Is there a gap in a qutrit chain with the move 11 ↔ 20?

Each site of an infinite chain has the states |0⟩, |1⟩, |2⟩, and H = Σhᵢ, where hᵢ acts on 2 consecutive sites as P₁ + 2P₂, with orthogonal projectors on
P₁: 3|11⟩ − 2|20⟩
P₂: |01⟩
Bound Δ, the infimum of the positive spectrum over all finite defects and domain walls between zero-energy states.

All bounds are rounded outwards (lower ones down, upper ones up). The percentage width comes from the printed bounds.

The moves conserve the count N(1) + 2N(2). Up to period 3, the repeating patterns on which no term acts are 0, 2, 12, 021 and 122.

Upper bounds. H maps a finite defect in such patterns only to other shapes and positions of it, and any positive level among these is at least Δ. A search of thousands of defects for low levels gave these examples:
- …222 000… and …222 11 000… form a closed class, which stays in place. On it 13H = [[4,−6], [−6,9]]. Here there is 1 zero mode, and the next level is 1.
- …000 2 000… and …000 11 000… form a closed class, which stays in place. On it 13H = [[4,−6], [−6,35]]. Here the lowest level is (39 − √1105)/26 ≤ 0.2215.
- …222 01 000…, …222 111 000… and …222 12 000… form a closed class, which stays in place. On it 13H = [[30,−6,0], [−6,18,−6], [0,−6,4]]. Here the lowest level is at most 0.124465, a root of 169x³ − 676x² + 660x − 72.

On 3 sites, h₁+h₂ splits the strings on which it acts into connected classes:
001 (and 3 more with this spectrum): 2
011 020: [[35,−6], [−6,4]]/13, characteristic polynomial 13x² − 39x + 8, eigenvalues (39 − √1105)/26, (39 + √1105)/26
110 200 (and 2 more with this spectrum): [[9,−6], [−6,4]]/13, eigenvalues 0, 1
111 120 201: [[18,−6,−6], [−6,4,0], [−6,0,30]]/13, characteristic polynomial 169x³ − 676x² + 660x − 72, eigenvalues 0.124, 1.36, 2.51

Lower bounds. Let εₘ be the least nonzero level of m consecutive terms with open ends. Terms more than 1 apart commute, so their products are ≥ 0, and ‖h‖ ≤ 2. Squaring the block and adding its translates, as Knabe did, then gives Δ ≥ (mεₘ − 2)/(m − 1), which no length below makes positive. More flexibly, a semidefinite program makes Σᵢⱼhᵢhⱼ/(m − |i − j|) − γΣhᵢ/m + Y⊗1 − 1⊗Y ≥ 0 on the block, where Y acts on the excited states of m − 1 terms, within each class of strings that they connect. Over all translates Y cancels and only distant products are missing, so H² ≥ γH and Δ ≥ γ.
m | largest matrix | εₘ ≥ | in the class of | unknowns in Y | γ | seconds
2 | 3 | 0.1244 | 111 | 2 | fails (≈ −0.89) | 0.02
3 | 5 | 0.1244 | 1110 | 16 | 0.124464 | 0.1
4 | 8 | 0.1244 | 02111 | – | not run | 0.03
5 | 13 | 0.1244 | 002111 | – | not run | 0.08
6 | 21 | 0.1244 | 0002111 | – | not run | 0.2
7 | 34 | 0.1244 | 00002111 | – | not run | 0.5

What mattered at m = 3. Each version of that inequality is limited by a worst block state (uncertified), whose products at distance 0, 1, … add up to about the best γ, in units of its energy. With Y = 0 it has 37, 48, 15% of its energy on successive terms (averaged over degenerate states), whereas Y forces equal shares.
version | % of its energy in the leading parts of h | products by distance | γ
Y = 0 | P₁: 86, P₂: 14 | 1.135, −1.506, ≈0 | none
no products beyond distance 1 | P₁: 90, P₂: 10 | 1.097, −0.973 | 0.124464
full | P₁: 90, P₂: 10 | 1.097, −0.973, ≈0 | 0.124464

So 0.124464 ≤ Δ ≤ 0.124465, a width of under 0.001% of the upper bound.